# Decoupling the two spins with squares of Cholesky vectors: one N–N σ bond and two lone pairs of dinitrogen tetroxide

Dinitrogen tetroxide (N₂O₄, SMILES O=[N+]([O-])[N+](=O)[O-], with its heavy atoms numbered from the left). Bond lengths in Å: N2–N4 1.71. We keep 6 electrons in 4 localized RHF/6-31G orbitals, and freeze the other 40. Filled in the mean field: 1 = σ(N2–N4), 2 = p(O1), 3 = p(O5). Empty: 4 = σ*(N2–N4). The exchange integrals (pq|pq) listed below are rounded up, to keep the repulsion positive.

H = Σ h_pq E_pq + ½ Σ (pq|rs) (E_pq E_rs − δ_qr E_ps), where E_pq = a†_p↑ a_q↑ + a†_p↓ a_q↓. It is defined by these rounded integrals, in millihartree, with h_pq = h_qp and (pq|rs) = (qp|rs) = (rs|pq). Any others are zero.
h11 = −2911, h22 = −2365, h33 = −2365, h44 = −2135, h12 = −88, h13 = 88, h23 = −48, h24 = −55, h34 = −55
(11|11) = 674, (11|22) = 327, (11|33) = 327, (11|44) = 571, (22|22) = 734, (22|33) = 178, (22|44) = 341, (33|33) = 734, (33|44) = 341, (44|44) = 532
(12|12) = 14, (13|13) = 14, (14|14) = 163, (23|23) = 3, (24|24) = 48, (34|34) = 48
(11|12) = −3, (11|13) = 3, (11|23) = 18, (11|24) = 68, (11|34) = 68, (22|12) = 22, (22|13) = 19, (22|14) = 52, (22|23) = −8, (22|24) = −109, (22|34) = 39, (33|12) = −19, (33|13) = −22, (33|14) = −52, (33|23) = −8, (33|24) = 39, (33|34) = −109, (44|12) = −2, (44|13) = 2, (44|23) = 13, (44|24) = 51, (44|34) = 51
(12|13) = 12, (12|14) = 43, (12|24) = −4, (12|34) = 4, (13|14) = 43, (13|24) = −4, (13|34) = 4, (14|24) = −13, (14|34) = 13, (23|24) = 7, (23|34) = 7, (24|34) = 4

Proved bounds are rounded outwards, and the gaps between them come from the printed numbers. Means, estimates and other approximate numbers below are rounded one at a time, so a list of them can miss its exact total in the last digit, and one that shows as zero may just be small. The bounds and gains that are used to compare choices come from unrounded coefficients, so a proof with rounded ones can differ from them. Choices that are combined are tuned again together, so their gains do not simply add.

The aim is to bound the lowest energy E of 6 electrons from below. Every level has a state with three electrons of each spin. One spin then has 4 states, against 16 for both together. So the plan is to pay for the repulsion between opposite spins with squares, and to solve what is left for each spin exactly.

## A trial state

H is small enough to diagonalize numerically, so we use the ground state and its energy to choose a short trial state, allowing up to seven configurations and 26 determinants in all. For an upper bound, mix these configurations, where |↑↓22⟩ means a†_1↑ a†_2↓ a†_3↑ a†_3↓ a†_4↑ a†_4↓ acting on the vacuum, and so on:
φ1 = |2220⟩
φ2 = |0222⟩
φ3 = |2202⟩ + |2022⟩
φ4 = |↑2↓2⟩ − |↓2↑2⟩ − |↑↓22⟩ + |↓↑22⟩
The determinant |2220⟩ has the energy −2·2911 − 2·2365 − 2·2365 + 674 + 734 + 734 + 4·327 + 4·327 + 4·178 − 2·14 − 2·14 − 2·3 = −9874. By the Slater–Condon rules, the lower triangle of ⟨φi|H + 9874|φj⟩ is
φ1: 0
φ2: 163, 1386
φ3: 96, 28, 3002
φ4: −52, 380, 480, 4124
Take ψ = 100 φ1 − 12 φ2 − 3 φ3 + 3 φ4. Then ⟨ψ|H + 9874|ψ⟩ = −250266 and ⟨ψ|ψ⟩ = 10198, so E ≤ −9874 − 250266/10198 ≤ −9898.5.

## The repulsion between the spins

For one spin, let δn1 be the occupation of orbital 1 less its value in φ1, let T12 = a†_1 a_2 + a†_2 a_1, and so on, and let X_pq be δn_p for p = q and T_pq for p < q. Then
H = −3806 + H↑ + H↓ + C, with C = Σ (pq|rs) X_pq↑ X_rs↓.
Here H↑ has all the terms that act only on up electrons, along with the mean field of the down electrons in φ1, and likewise H↓. Eliminate δn4, since the δn add up to zero, and factorize C by Cholesky's method, each time taking the largest remaining diagonal element among the T that excite φ1. With the vectors rounded, and their weights lowered to keep the rest positive,
C = 161 L1↑ L1↓ + 46 L2↑ L2↓ + 45 L3↑ L3↓ + C′
L1 = T14 + 0.32 δn2 − 0.32 δn3 + 0.26 T12 + 0.26 T13 − 0.08 T24 + 0.08 T34
L2 = T24 + 0.36 δn1 − 3.32 δn2 − 0.34 δn3 − 0.01 T12 − 0.01 T13 + 0.15 T23 + 0.11 T34
L3 = T34 + 0.33 δn1 + 0.01 δn2 − 3.32 δn3 + 0.02 T12 + 0.02 T13 + 0.13 T23
Exact elimination shows that the matrix of C′ is positive too, so C′ is a sum of more such terms.

## The plain squares

The square (L↑ + L↓)² shows that L↑ L↓ ≥ −½ L↑² − ½ L↓². Using this for every term cancels the repulsion within each spin too, and leaves each spin the one-electron operator
F = −3163.5 − 687.5 δn1 − 286.5 δn2 − 286.5 δn3 − 24.5 δn4 − 91 T12 + 91 T13 − 44 T23 − 55 T24 − 55 T34
Its lowest eigenvalue, rounded down and checked in exact arithmetic, gives Onsager's bound, E ≥ −3806 − 2·3182.2 = −10170.4, which is about 271.9 below the upper bound. In φ1, each T_ia from a filled to an empty orbital has ⟨T_ia²⟩ = 1, so these squares have the mean Σ (ia|ia) = 163 + 48 + 48 = 259.

## Squares that nearly vanish

Let A be the anti-Hermitian partner of L, with a†_i a_a − a†_a a_i in place of each such T_ia, and no other terms. Then L + A annihilates φ1. For any w > 0 and any y,
w |L↑ + y A↑ + L↓/4w|² = ½ L↑ L↓ + w |L↑ + y A↑|² + L↓²/16w,
where |B|² = B†B, and the same square with the spins exchanged pays for the other half. The plain square has w = ¼ and y = 0. With y near 1, a larger w lowers φ1 less, but lowers the state that L excites more. Suppose that L has the weight K, and that the state excited by its first T lies Δ above φ1 in F. If nothing else mattered, the best values would be w = √(Δ² + K²)/4K and y = Δ/√(Δ² + K²), and would raise the bound by K + Δ − √(Δ² + K²).

That estimate takes each vector alone, and ignores all other states and terms. The last column is what each really adds to those above it, with every w and y tuned (computed, not proved).

| vector | K | Δ | estimated w | estimated gain | computed gain |
| --- | --- | --- | --- | --- | --- |
| L1 | 161 | 663 | 1.1 | 141.7 | 103.1 |
| L2 | 46 | 262 | 1.4 | 42.0 | 35.8 |
| L3 | 45 | 262 | 1.5 | 41.2 | 69.2 |

Treat L1, L2 and L3, and keep the plain squares for the rest. Each spin is then left with the matrix F − Σ K (w |L + y A|² + L²/16w − ½ L²). Rounding can spoil the best w and y, so for a proof we tune them three times, with different safety margins, and keep the best rounded set.
Tuning gives (w, y) = (0.52, 0.84) for L1, (w, y) = (0.33, 1.11) for L2 and (w, y) = (0.33, 1.12) for L3. With one spin's occupations written in a row, the diagonal elements of its matrix are then about
1110: −3076, 1101: −2970, 1011: −2970, 0111: −2726
Its lowest eigenvector has a weight of about 0.98 on the mean field, and its lowest eigenvalue is at least −3079. So E ≥ −3806 − 2·3079 = −9964.

The lower bound is at most 65.5 below the upper bound. Evaluating each nonnegative part in ψ shows where that slack lies.

| part | slack |
| --- | --- |
| the squares for L1 | 12.5 |
| the squares for L2 | 16.7 |
| the squares for L3 | 16.2 |
| the plain squares for the rest of C | 5.6 |
| each spin's matrix, above its lowest eigenvalue | 14.5 |

## Recentring

Each spin can now move away from the mean field without paying for the repulsion between the two spins' displacements. To make it pay, measure each X from a new centre x. Then
C = Σ (pq|rs) [(X↑ − x)_pq (X↓ − x)_rs + x_pq (X↑ + X↓ − x)_rs].
Treat the first term as before, with the same A, and give each spin its own linear term and half of the constant. The best centres are the means of the X in the lowest state, or mixture of states, that results.

In the present eigenvector, the largest means are about 0.03 for T14, 0.17 for T24 and 0.25 for T34. A numerical search leads to the centres −0.03 for δn1, −0.04 for δn2, −0.04 for δn3, 0.11 for δn4, 0.07 for T12, −0.07 for T13, 0.08 for T23, 0.02 for T24 and 0.03 for T34.
Tuning gives (w, y) = (0.62, 0.91) for L1, (w, y) = (0.4, 0.97) for L2 and (w, y) = (0.4, 0.97) for L3. With one spin's occupations written in a row, the diagonal elements of its matrix are then about
1110: −3071, 1101: −2934, 1011: −2938, 0111: −2816
Its lowest eigenvector has a weight of about 0.57 on the mean field, and its lowest eigenvalue is at least −3071.1. So E ≥ −3806 − 2·3071.1 = −9948.2.

The lower bound is at most 49.7 below the upper bound. Evaluating each nonnegative part in ψ shows where that slack lies.

| part | slack |
| --- | --- |
| the squares for L1 | 6.3 |
| the squares for L2 | 16.2 |
| the squares for L3 | 15.4 |
| the plain squares for the rest of C | 5.9 |
| each spin's matrix, above its lowest eigenvalue | 5.8 |
| rounding of the total and of the rows above | 0.1 |

## Result

So −9948.2 ≤ E ≤ −9898.5 is proved for this Hamiltonian. The window is 49.7 millihartree wide, against the 24.5 by which the upper bound lies below the mean-field determinant. Diagonalizing in floating point gives E ≈ −9898.7, which isn't part of the proof.

# The same method for one N–N σ bond and two lone pairs of dinitrogen tetroxide with its N2–N4 bond stretched to 2.55 Å

Dinitrogen tetroxide (N₂O₄, SMILES O=[N+]([O-])[N+](=O)[O-], with its heavy atoms numbered from the left), with its N2–N4 bond stretched from 1.71 to 2.55 Å. We keep 6 electrons in 4 localized RHF/6-31G orbitals, and freeze the other 40. Filled in the mean field: 1 = σ(N2–N4), 2 = p(O1), 3 = p(O5). Empty: 4 = σ*(N2–N4). The exchange integrals (pq|pq) listed below are rounded up, to keep the repulsion positive.

H = Σ h_pq E_pq + ½ Σ (pq|rs) (E_pq E_rs − δ_qr E_ps), where E_pq = a†_p↑ a_q↑ + a†_p↓ a_q↓. It is defined by these rounded integrals, in millihartree, with h_pq = h_qp and (pq|rs) = (qp|rs) = (rs|pq). Any others are zero.
h11 = −2475, h22 = −2220, h33 = −2232, h44 = −1928, h12 = −67, h13 = 95, h14 = 79, h23 = −49, h24 = −15, h34 = −8
(11|11) = 561, (11|22) = 280, (11|33) = 313, (11|44) = 424, (22|22) = 696, (22|33) = 167, (22|44) = 320, (33|33) = 677, (33|44) = 320, (44|44) = 392
(12|12) = 19, (13|13) = 24, (14|14) = 135, (23|23) = 6, (24|24) = 63, (34|34) = 70
(11|12) = −18, (11|13) = −21, (11|14) = −94, (11|23) = 19, (11|24) = 57, (11|34) = 48, (22|12) = 9, (22|13) = 36, (22|14) = 67, (22|23) = −9, (22|24) = −129, (22|34) = 55, (33|12) = −13, (33|13) = −45, (33|14) = −48, (33|23) = −17, (33|24) = 43, (33|34) = −138, (44|12) = 2, (44|13) = 1, (44|14) = −15, (44|23) = 11, (44|24) = 28, (44|34) = 29
(12|13) = 17, (12|14) = 43, (12|23) = 5, (12|24) = 6, (12|34) = 8, (13|14) = 50, (13|23) = 4, (13|24) = −6, (13|34) = 18, (14|23) = 3, (14|24) = −16, (14|34) = 17, (23|24) = 11, (23|34) = 13, (24|34) = −2

The aim is to bound the lowest energy E of 6 electrons from below. Every level has a state with three electrons of each spin. One spin then has 4 states, against 16 for both together.

## A trial state

H is small enough to diagonalize numerically, so we use the ground state and its energy to choose a short trial state, allowing up to seven configurations and 26 determinants in all. For an upper bound, mix these configurations, where |↑2↓2⟩ means a†_1↑ a†_2↑ a†_2↓ a†_3↓ a†_4↑ a†_4↓ acting on the vacuum, and so on:
φ1 = |2220⟩
φ2 = |0222⟩
φ3 = |2202⟩
φ4 = |↑2↓2⟩ − |↓2↑2⟩
φ5 = |2022⟩
φ6 = |↑↓22⟩ − |↓↑22⟩
φ7 = |2↑↓2⟩ − |2↓↑2⟩
The determinant |2220⟩ has the energy −2·2475 − 2·2220 − 2·2232 + 561 + 696 + 677 + 4·280 + 4·313 + 4·167 − 2·19 − 2·24 − 2·6 = −8978. By the Slater–Condon rules, the lower triangle of ⟨φi|H + 8978|φj⟩ is
φ1: 0
φ2: 135, 933
φ3: 70, 24, 1043
φ4: −34, 204, 252, 1412
φ5: 63, 19, 6, −10, 1108
φ6: 32, −136, −8, 132, −190, 1382
φ7: 4, −34, −26, 154, −42, −80, 1124
Take ψ = 50 φ1 − 8 φ2 − 4 φ3 + 3 φ4 − 3 φ5 − 3 φ6 − φ7. Then ⟨ψ|H + 8978|ψ⟩ = −90450 and ⟨ψ|ψ⟩ = 2627, so E ≤ −8978 − 90450/2627 ≤ −9012.4.

## The repulsion between the spins

For one spin, let δn1 be the occupation of orbital 1 less its value in φ1, let T12 = a†_1 a_2 + a†_2 a_1, and so on, and let X_pq be δn_p for p = q and T_pq for p < q. Then
H = −3454 + H↑ + H↓ + C, with C = Σ (pq|rs) X_pq↑ X_rs↓.
Eliminate δn4, since the δn add up to zero, and factorize C by Cholesky's method, each time taking the largest remaining diagonal element among the T that excite φ1. With the vectors rounded, and their weights lowered to keep the rest positive,
C = 133 L1↑ L1↓ + 67 L2↑ L2↓ + 60 L3↑ L3↓ + C′
L1 = T14 − 0.59 δn1 + 0.61 δn2 − 0.24 δn3 + 0.32 T12 + 0.37 T13 + 0.02 T23 − 0.12 T24 + 0.13 T34
L2 = T34 + 0.43 δn1 + 0.23 δn2 − 2.4 δn3 + 0.04 T12 + 0.17 T13 + 0.19 T23
L3 = T24 + 0.32 δn1 − 2.41 δn2 + 0.18 δn3 + 0.18 T12 + 0.19 T23
Exact elimination shows that the matrix of C′ is positive too, so C′ is a sum of more such terms.

## The plain squares

The square (L↑ + L↓)² shows that L↑ L↓ ≥ −½ L↑² − ½ L↓². Using this for every term cancels the repulsion within each spin too, and leaves each spin the one-electron operator
F = −2896 − 536.5 δn1 − 326 δn2 − 306.5 δn3 − 130 δn4 − 100.5 T12 + 57 T13 − 28.5 T14 − 57.5 T23 − 50.5 T24 − 54 T34
Its lowest eigenvalue, rounded down and checked in exact arithmetic, gives Onsager's bound, E ≥ −3454 − 2·2918.4 = −9290.8, which is about 278.4 below the upper bound. In φ1, each T_ia from a filled to an empty orbital has ⟨T_ia²⟩ = 1, so these squares have the mean Σ (ia|ia) = 135 + 63 + 70 = 268.

## Squares that nearly vanish

The last column is what each really adds to those above it, with every w and y tuned (computed, not proved).

| vector | K | Δ | estimated w | estimated gain | computed gain |
| --- | --- | --- | --- | --- | --- |
| L1 | 133 | 406.5 | 0.8 | 111.8 | 70.0 |
| L2 | 67 | 176.5 | 0.7 | 54.7 | 38.1 |
| L3 | 60 | 196 | 0.9 | 51.0 | 29.1 |

Treat L1, L2 and L3, and keep the plain squares for the rest.
Tuning gives (w, y) = (0.3, 0.54) for L1, (w, y) = (0.27, 0.85) for L2 and (w, y) = (0.26, 0.47) for L3. With one spin's occupations written in a row, the diagonal elements of its matrix are then about
1110: −2836, 1101: −2765, 1011: −2720, 0111: −2546
Its lowest eigenvector has a weight of about 0.59 on the mean field, and its lowest eigenvalue is at least −2850. So E ≥ −3454 − 2·2850 = −9154.

The lower bound is at most 141.6 below the upper bound.

| part | slack |
| --- | --- |
| the squares for L1 | 34.5 |
| the squares for L2 | 27.6 |
| the squares for L3 | 34.9 |
| the plain squares for the rest of C | 6.3 |
| each spin's matrix, above its lowest eigenvalue | 38.2 |
| rounding of the total and of the rows above | 0.1 |

## Recentring

Each spin can now move away from the mean field without paying for the repulsion between the two spins' displacements. To make it pay, measure each X from a new centre x.

In the present eigenvector, the largest means are about 0.41 for δn4, 0.37 for T14 and 0.85 for T34. A numerical search leads to the centres −0.07 for δn1, −0.09 for δn2, −0.1 for δn3, 0.26 for δn4, 0.16 for T12, −0.16 for T13, 0.04 for T14, 0.2 for T23, −0.01 for T24 and 0.01 for T34.
Tuning gives (w, y) = (0.37, 0.75) for L1, (w, y) = (0.31, 0.77) for L2 and (w, y) = (0.31, 0.79) for L3. With one spin's occupations written in a row, the diagonal elements of its matrix are then about
1110: −2826, 1101: −2706, 1011: −2696, 0111: −2611
Its lowest eigenvector has a weight of about 0.37 on the mean field, and its lowest eigenvalue is at least −2825.9. So E ≥ −3454 − 2·2825.9 = −9105.8.

The lower bound is at most 93.4 below the upper bound.

| part | slack |
| --- | --- |
| the squares for L1 | 18.0 |
| the squares for L2 | 31.1 |
| the squares for L3 | 30.0 |
| the plain squares for the rest of C | 7.5 |
| each spin's matrix, above its lowest eigenvalue | 6.7 |
| rounding of the total and of the rows above | 0.1 |

## Result

So −9105.8 ≤ E ≤ −9012.4 is proved for this Hamiltonian. The window is 93.4 millihartree wide, against the 34.4 by which the upper bound lies below the mean-field determinant. Diagonalizing in floating point gives E ≈ −9013.4, which isn't part of the proof.